Frustrating spins 5/2 on an offset stack of two triangles

All 6 sites have spin s = 5/2. H = Σ J Sᵢ·Sⱼ over 9 bonds:
J = 1 on 1–2, 2–3, 2–4, 3–5, 4–5, 5–6
J = x on 1–3, 3–4, 4–6
As x rises from 0, bound the first point x* at which the ground state's total spin changes.

Bounds are rounded outwards (lower ones down, upper ones up), and the intercepts and slopes of the states' lines are rounded up. Percentages come from the printed bounds.

Write H = A + xB. For x ≤ 0, Lieb–Mattis applies to the sublattices {1,3,4,6} and {2,5}, of spins 4×5/2 = 10 and 2×5/2 = 5, so S = 5. Let E be the lowest energy with S = 5, and F that of the other 15 sectors. Certified diagonalization (0.5 s) gives, at x = 0:
S | multiplets | energy ≥ | slope ⟨B⟩ ≤
1 | 315 | −34.422 | 7.942
2 | 475 | −36.517 | 10.563
3 | 575 | −38.493 | 13.173
4 | 609 | −40.373 | 15.792
5 | 581 | −42.168 | 18.425
6 | 505 | −37.793 | 18.308
7 | 405 | −32.675 | 18.179
8 | 300 | −26.799 | 18.055
The 8 sectors left out have energy ≥ −32.165.

Split B into solvable pieces, with S(…) summing spins:
  0.5 S₃·S(1,4) ≥ −0.5×(5/2)×(5 + 1) = −7.5; likewise S₄·S(3,6)
  0.5 S₁·S₃ ≥ −0.5×(5/2)×(5/2 + 1) = −4.375; likewise S₄·S₆
Pairs in several pieces get their full J: 2×0.5 = 1 on 1–3, 3–4 (and pairs equivalent by symmetry). So B ≥ −2×7.5 − 2×4.375 = −23.75. By Weyl, F ≥ −40.373 − 23.75x while E's state at x = 0 gives E ≤ −42.167 + 18.425x, so x* ≥ 1.794/42.175 ≥ 0.0425.

E and F are concave, so they lie above their chords and below their states' lines ⟨A⟩ + x⟨B⟩. The spin holds while one of E's lines is under F's chords, and has changed once one of F's lines is under E's chords. A coarse scan first finds the spin changed at x = 0.5, so start there.
x = 0.5: E ≥ −33.027 with line −42.055 + 18.058x, and F ≥ −33.706 (S = 3) with line −36.32 + 5.23x.
  −42.055 + 18.058x minus F's chord is −1.682 at 0 and 0.68 at 0.5, so x* ≥ 0.5×1.682/2.362 ≥ 0.356.
  −36.32 + 5.23x minus E's chord is 5.848 at 0 and −0.678 at 0.5, so x* ≤ 0.5×5.848/6.526 ≤ 0.449.
x = 0.4: E ≥ −34.84 with line −42.11 + 18.179x, and F ≥ −34.667 (S = 4) with line −39.547 + 12.202x.
  [0, 0.4] is safe: at worst, at 0.4, −34.838 < −34.667.
  −42.11 + 18.179x minus F's chord is −0.1714 at 0.4 and 0.6855 at 0.5, so x* ≥ 0.4 + 0.1×0.1714/0.8569 ≥ 0.4200.
  −39.547 + 12.202x minus E's chord is 0.1738 at 0.4 and −0.419 at 0.5, so x* ≤ 0.4 + 0.1×0.1738/0.5928 ≤ 0.4294.
x = 0.435: E ≥ −34.2035 with line −42.0947 + 18.141x, and F ≥ −34.2466 (S = 4) with line −39.3916 + 11.8279x.
  −42.0947 + 18.141x minus F's chord is −0.1713 at 0.4 and 0.043235 at 0.435, so x* ≥ 0.4 + 0.035×0.1713/0.214535 ≥ 0.4279.
  −39.3916 + 11.8279x minus E's chord is 0.17956 at 0.4 and −0.0429635 at 0.435, so x* ≤ 0.4 + 0.035×0.17956/0.2225235 ≤ 0.4283.

So 0.4279 ≤ x* ≤ 0.4283. The width is 0.093% of the lower end, and Weyl's bound reached 9.9% of that end. To first order in x, S = 4 would cross at (−40.373 + 42.168)/(18.425 − 15.792) ≈ 0.682. Classical spins start to cant near 0.423. Further diagonalization finds a ground state with S = 4 at x = 0.43; S = 3 at x = 0.5; S = 0 at x = 1, 1.5, 2, 3, 5 and 10.